H₅⁴⁺ as a bow tie: a lower bound from the local energy of a combination of Slater functions

An electron moves around these fixed nuclei, with positions (x, y, z) in bohr:
  1: charge 1 at (0, 0, 0)
  2: charge 1 at (2.09, 0.96, 0)
  3: charge 1 at (2.09, −0.96, 0)
  4: charge 1 at (−2.09, 0.96, 0)
  5: charge 1 at (−2.09, −0.96, 0)
E is the ground-state energy. In atomic units, without the constant repulsion between the nuclei, H = −∇²/2 + V, where V is the sum over the nuclei of −(charge)/(distance from the nucleus). Write Δ for ∇².
A variational calculation with many Gaussians gives E ≈ −2.2980 (computed). The task is to prove a lower bound without a basis set.

Terms that are alike share a coefficient, and are written as sums:
  Σ is over all the nuclei
  Σ_A is over nucleus 1
  Σ_B is over nuclei 2, 3, 4 and 5
  Σ_K is over the pairs (2, 3) and (4, 5), 1.9 apart
  Σ_L is over the pairs (1, 2), (1, 3), (1, 4) and (1, 5), 2.3 apart
  Σ_T is over the triples (1, 2, 3) and (1, 4, 5)
Inside a sum, a, b and d are the electron's distances from the first, second and third nucleus. So |∇a| = 1 and Δa = 2/a, and c = ∇a·∇b is the cosine of the angle between the directions to the two nuclei. Also r² = x² + y² + z².

For a positive function P, which may have cusps but no kink across a surface, the local energy of φ = P is
  W = Hφ/φ = V − ΔP/(2P).
For any state ψ, integration by parts gives ⟨ψ|H − W|ψ⟩ = ∫|∇ψ − ψ∇φ/φ|²/2 ≥ 0, so E ≥ inf W (Barta's inequality). If P is a linear combination of fixed functions, W ≥ a given bound is one linear constraint on the coefficients for each point, so the best bound comes from linear programs, and needs no integrals. Only a few constraints are active. Adding a multiple of f to P changes W at the rate ((V − W)f − Δf/2)/P. The sum of these rates, weighted by the active constraints' Lagrange multipliers, is the rate at which the best bound starts to change, so it gives the coefficient's sign. The exception is an f that outgrows P far away, as a negative coefficient would then make P negative. Limits are for ε → 0⁺. Where W diverges, the constraint is that its leading coefficient is not negative, and the rates are those of that coefficient. The rates use the printed coefficients. Multipliers and optimized values are only computed. The multipliers add up to 1, apart from those where W diverges, and negligible ones are left out. “Proved” means that P > 0 and W ≥ the bound were verified for all configurations by interval arithmetic on boxes, with 1/r as a coordinate far away, and with each pole bounded through its coefficient. Proved bounds are rounded down, and the gaps and their percentages come from the bounds and E as printed.

Far away, W tends to −k²/2 if P falls off as exp(−kr), so the bound can only approach E if k ≤ √(−2E) ≈ 2.14. Start with equal orbitals on all the nuclei, P = Σ(exp(−1.9a)). At a nucleus, W has a pole with coefficient 1.9/P minus the charge. For one nucleus of each kind:
  nucleus 1: P ≈ 1.051, coefficient 0.808
  nucleus 2: P ≈ 1.039, coefficient 0.829
No pole is negative, and E ≥ −3.26 is proved, which leaves a gap of 0.96 to the computed E. W is lowest at (1.2, 0, 0), 1.2 from nucleus 1, which is constraint (1).

Each new term comes from a scan of simple ones, with exponents and constants sized from the variational calculation. Every candidate in turn is added, with all the coefficients roughly optimized, and is set aside if that fails or makes them very large. One of the rest is picked by how close its bound comes to the computed E, with a penalty for a long formula. The other candidates shown are sampled afterwards, favouring those that gain, but leaving out any that beat it or nearly tie. Pairs of the candidates shown are tried too, though some may be skipped. A pair is kept only if it looks clearly better than those tried that include the term picked and have no tiny coefficient. The search also tries dropping a term that it added earlier. These tries are reported only when they are adopted.

Round 1. About 80 candidates are tried for a term βf, including these:
  f = Σ_B(a² exp(−3a)), Δf = Σ_B((6 − 18a + 9a²) exp(−3a)).
  f = Σ_B(a exp(−1.9a)), Δf = Σ_B((2/a − 7.6 + 3.61a) exp(−1.9a)). It outgrows P far away, so β ≥ 0.
  f = Σ_K((a + b)² exp(−0.95a − 0.95b)), Δf = Σ_K((4(a + b)/a − 1.9(a + b)²/a + 4(a + b)/b − 1.9(a + b)²/b + 4(1 + c) − 7.6(1 + c)(a + b) + 1.805(1 + c)(a + b)²) exp(−0.95a − 0.95b)). It outgrows P far away, so β ≥ 0.
  f = Σ_L((a + b) exp(−0.95a − 0.95b)), Δf = Σ_L((2/a − 1.9(a + b)/a + 2/b − 1.9(a + b)/b − 3.8(1 + c) + 1.805(1 + c)(a + b)) exp(−0.95a − 0.95b)). It outgrows P far away, so β ≥ 0.
  f = Σ_K(exp(−1.9b)/(1 + a) + exp(−1.9a)/(1 + b)), Δf = Σ_K((−3.8/(a(1 + b)) + 3.61/(1 + b) − 2/(b(1 + b)²) + 3.8c/(1 + b)² + 2/(1 + b)³) exp(−1.9a) + (−3.8/(b(1 + a)) + 3.61/(1 + a) − 2/(a(1 + a)²) + 3.8c/(1 + a)² + 2/(1 + a)³) exp(−1.9b)).
With all the coefficients optimized again:
  f | rate at (1) | best β | bound
  Σ_B(a² exp(−3a)) | 0.23 | 2.7 | −3.07
  Σ_B(a exp(−1.9a)) | 0.65 | 0.82 | −3.03
  Σ_K((a + b)² exp(−0.95a − 0.95b)) | 1.7 | 0.20 | −3.06
  Σ_L((a + b) exp(−0.95a − 0.95b)) | 2.0 | 1.7 | −2.63
  Σ_K(exp(−1.9b)/(1 + a) + exp(−1.9a)/(1 + b)) | 0.041 | 0.66 | −3.25
Keep Σ_L((a + b) exp(−0.95a − 0.95b)), so that P = Σ(exp(−1.9a)) + β Σ_L((a + b) exp(−0.95a − 0.95b)).
With β = 1.6, E ≥ −2.64 is proved, which leaves a gap of 0.34.
At the optimum, the active constraints are:
  (1) (2, 0, 0), 0.96 from nuclei 2 and 3: multiplier 1
  (2) (ε, 0, 0), on nucleus 1: the coefficient of 1/ε in W, multiplier 0.37

Round 2. About 70 candidates are tried for a term γf, including these:
  f = Σ_K(exp(−1.9a − 0.95b) + exp(−0.95a − 1.9b)), Δf = Σ_K((−3.8/a − 1.9/b + 0.9025(5 + 4c)) exp(−1.9a − 0.95b) + (−1.9/a − 3.8/b + 0.9025(5 + 4c)) exp(−0.95a − 1.9b)).
  f = Σ_B(exp(−1.9a)/(1 + a)), Δf = Σ_B((−3.8/(a(1 + a)) + 3.61/(1 + a) − 2/(a(1 + a)²) + 3.8/(1 + a)² + 2/(1 + a)³) exp(−1.9a)).
  f = Σ_K((a − b)² exp(−0.95a − 0.95b)), Δf = Σ_K((4(a − b)/a − 1.9(a − b)²/a − 4(a − b)/b − 1.9(a − b)²/b + 4(1 − c) + 1.805(1 + c)(a − b)²) exp(−0.95a − 0.95b)).
  f = Σ_K((a − b) exp(−1.9a) + (b − a) exp(−1.9b)), Δf = Σ_K((2/a − 3.8(a − b)/a − 2/b + 3.8(c − 1) + 3.61(a − b)) exp(−1.9a) + (−2/a + 2/b − 3.8(b − a)/b + 3.8(c − 1) + 3.61(b − a)) exp(−1.9b)).
  f = Σ_T(exp(−0.64a − 0.64b − 0.64d)).
  f = Σ_L(a² exp(−1.9b)), Δf = Σ_L((6 − 3.8a²/b + 3.61a² − 7.6ac) exp(−1.9b)). It outgrows P far away, so γ ≥ 0.
  f = Σ_L(exp(−1.52a − 0.38b)), Δf = Σ_L((−3.04/a − 0.76/b + 0.1444(17 + 8c)) exp(−1.52a − 0.38b)).
With all the coefficients optimized again:
  f | best γ | bound
  Σ_K(exp(−1.9a − 0.95b) + exp(−0.95a − 1.9b)) | 0.95 | −2.55
  Σ_B(exp(−1.9a)/(1 + a)) | −0.25 | −2.59
  Σ_K((a − b)² exp(−0.95a − 0.95b)) | −0.31 | −2.57
  Σ_K((a − b) exp(−1.9a) + (b − a) exp(−1.9b)) | 0.20 | −2.51
  Σ_T(exp(−0.64a − 0.64b − 0.64d)) | 3.0 | −2.46
  Σ_L(a² exp(−1.9b)) | no gain (meaning under about 1% of what is left to gain)
  Σ_L(exp(−1.52a − 0.38b)) | 0.21 | −2.62
Keep Σ_T(exp(−0.64a − 0.64b − 0.64d)), so that P = Σ(exp(−1.9a)) + β Σ_L((a + b) exp(−0.95a − 0.95b)) + γ Σ_T(exp(−0.64a − 0.64b − 0.64d)).
With γ = 3 and β = 0.9, E ≥ −2.465 is proved, which leaves a gap of 0.17.
At the optimum, the active constraint is:
  (1) (0.44, 0.41, 0.01), 0.60 from nucleus 1: multiplier 1

Round 3. About 70 candidates are tried for a term δf, including these:
  f = exp(−3√(5 + r²)), Δf = (9r²/(5 + r²) + 3r²/((5 + r²)√(5 + r²)) − 9/√(5 + r²)) exp(−3√(5 + r²)).
  f = Σ_L(exp(−1.52a − 0.38b)).
  f = Σ_L((a − b) exp(−1.9a)), Δf = Σ_L((2/a − 3.8(a − b)/a − 2/b + 3.8(c − 1) + 3.61(a − b)) exp(−1.9a)).
  f = Σ_A(a² exp(−1.9a)), Δf = Σ_A((6 − 11.4a + 3.61a²) exp(−1.9a)). It outgrows P far away, so δ ≥ 0.
  f = exp(−3√(2 + r²)), Δf = (9r²/(2 + r²) + 3r²/((2 + r²)√(2 + r²)) − 9/√(2 + r²)) exp(−3√(2 + r²)).
With all the coefficients optimized again:
  f | rate at (1) | best δ | bound
  exp(−3√(5 + r²)) | 0.00047 | 170 | −2.419
  Σ_L(exp(−1.52a − 0.38b)) | 0.26 | 0.82 | −2.391
  Σ_L((a − b) exp(−1.9a)) | −0.22 | −0.17 | −2.450
  Σ_A(a² exp(−1.9a)) | −0.14 | no gain
  exp(−3√(2 + r²)) | 0.0087 | 12 | −2.405
Keep Σ_L(exp(−1.52a − 0.38b)), so that P = Σ(exp(−1.9a)) + β Σ_L((a + b) exp(−0.95a − 0.95b)) + γ Σ_T(exp(−0.64a − 0.64b − 0.64d)) + δ Σ_L(exp(−1.52a − 0.38b)).
With δ = 0.8, γ = 6 and β = 1.4, E ≥ −2.394 is proved, which leaves a gap of 0.096.
At the optimum, the active constraints are:
  (1) (0, 0.8, 0), 0.80 from nucleus 1: multiplier 0.62
  (2) (1.56, 0.88, 0), 0.54 from nucleus 2: multiplier 0.33
  (3) (2.7, 0, 0), 1.1 from nuclei 2 and 3: multiplier 0.05

Round 4. So far k = 1.9. Try other values in P = Σ(exp(−ka)) + β Σ_L((a + b) exp(−0.5ka − 0.5kb)) + γ Σ_T(exp(−ka/3 − kb/3 − kd/3)) + δ Σ_L(exp(−0.8ka − 0.2kb)), with k/3 rounded up to two digits, optimizing the coefficients for each:
  k = 1.5: −2.418
  k = 1.7: −2.408
  k = 1.8: −2.402
  k = 1.9: −2.391
  k = 2: −2.410
  k = 2.1: −2.475
So k stays at 1.9.

Round 5. About 70 candidates are tried for a term ηf, including these:
  f = Σ_K((a − b)² exp(−0.95a − 0.95b)).
  f = exp(−1.9√(2 + r²)), Δf = (3.61r²/(2 + r²) + 1.9r²/((2 + r²)√(2 + r²)) − 5.7/√(2 + r²)) exp(−1.9√(2 + r²)).
  f = x² exp(−3√(5 + r²)), Δf = (2 + 9r²x²/(5 + r²) + 3r²x²/((5 + r²)√(5 + r²)) − 21x²/√(5 + r²)) exp(−3√(5 + r²)).
  f = Σ_L(exp(−1.9a)/(1 + b)), Δf = Σ_L((−3.8/(a(1 + b)) + 3.61/(1 + b) − 2/(b(1 + b)²) + 3.8c/(1 + b)² + 2/(1 + b)³) exp(−1.9a)).
  f = exp(−1.9√(5 + r²)), Δf = (3.61r²/(5 + r²) + 1.9r²/((5 + r²)√(5 + r²)) − 5.7/√(5 + r²)) exp(−1.9√(5 + r²)).
With all the coefficients optimized again:
  f | rates at (1), (2), (3) | weighted sum | best η | bound
  Σ_K((a − b)² exp(−0.95a − 0.95b)) | −0.011, 0.15, −0.41 | 0.022 | no gain
  exp(−1.9√(2 + r²)) | 0.016, −0.010, −0.0033 | 0.0065 | 3.8 | −2.377
  x² exp(−3√(5 + r²)) | −0.00044, 0.000063, −0.000052 | −0.00025 | −190 | −2.369
  Σ_L(exp(−1.9a)/(1 + b)) | −0.0080, −0.032, −0.014 | −0.016 | −1.4 | −2.376
  exp(−1.9√(5 + r²)) | 0.0024, −0.0026, −0.00090 | 0.00059 | 11 | −2.388
Keep x² exp(−3√(5 + r²)), so that P = Σ(exp(−1.9a)) + β Σ_L((a + b) exp(−0.95a − 0.95b)) + γ Σ_T(exp(−0.64a − 0.64b − 0.64d)) + δ Σ_L(exp(−1.52a − 0.38b)) + ηx² exp(−3√(5 + r²)).
With η = −200, δ = 0.8, γ = 11.4 and β = 1.5, E ≥ −2.371 is proved, which leaves a gap of 0.073.

In all, P = Σ(exp(−1.9a)) + 1.5 Σ_L((a + b) exp(−0.95a − 0.95b)) + 11.4 Σ_T(exp(−0.64a − 0.64b − 0.64d)) + 0.8 Σ_L(exp(−1.52a − 0.38b)) − 200x² exp(−3√(5 + r²))
gives E ≥ −2.371. The gap is 3.2% of the binding energy, −E.